Magnetization steps of spins 1/2 on a ring of 20

All 20 sites have spin s = 1/2. H = Σ J Sᵢ·Sⱼ over 20 bonds:
J = 1 on the path 1–2–…–20, 1–20
Bound the lowest energy E(S) of each total spin. With M the total Sᶻ, which M are provably the ground state's in H − hM?

Bounds on E(S) are rounded outwards (lower ones down, upper ones up). Gaps, steps and percentages come from the printed numbers.

The polarized state has E(10) = 20×0.25 = 5. A magnon Σ uᵢS⁻ᵢ lowers this by ε if εuᵢ = Σⱼ J sⱼ(uᵢ − uⱼ). Here Σⱼ J sⱼ is 1 on every site, which leads to ε(ε − 1)²(ε − 2)(ε² − (3/2)ε + 1/4)²(ε² − (5/2)ε + 5/4)²(ε⁴ − 4ε³ + (19/4)ε² − (3/2)ε + 1/16)² = 0. The largest ε is 2. Magnons are bosons whose hard cores and SᶻSᶻ repulsion (J > 0) only raise the energy, so E(10 − k) ≥ 5 − 2k, and ε is the saturation field. A mode with this ε has u = 1 on {1,3,5,7,9,11,13,15,17,19} and −1 on {2,4,6,8,10,12,14,16,18,20}.

For S = 3, split H − 2M into solvable pieces and their symmetry images, whose minima add up to a lower bound. S(A) sums the spins on the sites A, and a ⊗ b → c gives the sizes of two spins and of their sum. M′ is a piece's own M:
  S₁·S₂ − M′ is least at 1/2 ⊗ 1/2 → 0: −0.75 − 1×0 = −0.75 [20 images]
The pieces' fields total 2×1 = 2 on every site. The sum is −20×0.75 = −15, so at M = S, E(S) ≥ −15 + 2S.

A moment bound minimizes ⟨H⟩ requiring only ⟨O†O⟩ ≥ 0 for spin polynomials O of a given degree (at degree 3, scalars and vectors on connected sites), and that S² acts as S(S+1) in the moments used. From degree 2 it also uses two facts about a sector's lowest state: ⟨[H, Sᵢ·Sⱼ×Sₖ]⟩ = 0, and ⟨[O, [H, O]]⟩ ≥ 0 for O = Σ c Sᵢ·Sⱼ. At S = 3 the sizes are 10 (<0.1 s), 440 (1 s) and 525 (1 s) moments. Certified bounds on E(S), with the pieces retuned for each S:
S | multiplets | magnons ≥ | pieces ≥ | degree 1 ≥ | degree 2 ≥ | degree 3 ≥ | trial ≤
9 | 19 | 3.000 | 3.000 | −6.001 | 2.999 | 2.999 | 3.000
8 | 170 | 1.000 | 1.000 | −7.801 | 0.822 | 0.962 | 1.028
7 | 950 | −1.000 | −1.000 | −9.401 | −1.154 | −0.989 | −0.885
6 | 3705 | −3.000 | −3.000 | −10.801 | −3.007 | −2.846 | −2.701
5 | 10,659 | −5.000 | −5.000 | −12.001 | −4.709 | −4.543 | −4.376
4 | 23,256 | −7.000 | −7.000 | −13.001 | −6.218 | −6.030 | −5.864
3 | 38,760 | −9.000 | −9.000 | −13.801 | −7.432 | −7.261 | −7.114
2 | 48,450 | −11.000 | −10.000 | −14.401 | −8.284 | −8.174 | −8.072
1 | 41,990 | −13.000 | −10.000 | −14.801 | −8.765 | −8.724 | −8.686
0 | 16,796 | −15.000 | −10.000 | −15.001 | −8.912 | −8.906 | −8.904

Relative to the spectrum's width, about 5 + 8.904 = 13.904, the worst gaps to the trial energies are 44% for magnons (at S = 0), 14% for pieces (at S = 2), 65% for degree 1 (at S = 9), 2.5% for degree 2 (at S = 4) and 1.2% for degree 3 (at S = 5).

M = S is lowest wherever its trial energy − hS is below the lower bound − hS′ of every other spin S′. That proves these steps below saturation:
  M = 0 between h = 0 and −8.724 + 8.904 = 0.18
  M = 1 between h = −8.686 + 8.906 = 0.22 and −8.174 + 8.686 = 0.512
  M = 2 between h = −8.072 + 8.724 = 0.652 and −7.261 + 8.072 = 0.811
  M = 3 between h = −7.114 + 8.174 = 1.06 and −6.03 + 7.114 = 1.084
The widest of these, at 1/10 of the full M, spans 15% of the saturation field. The table leaves M = 4, 5, 6, 7, 8 and 9 undecided. The graph is bipartite, so Lieb–Mattis gives S = 0 at h = 0 without any numerics.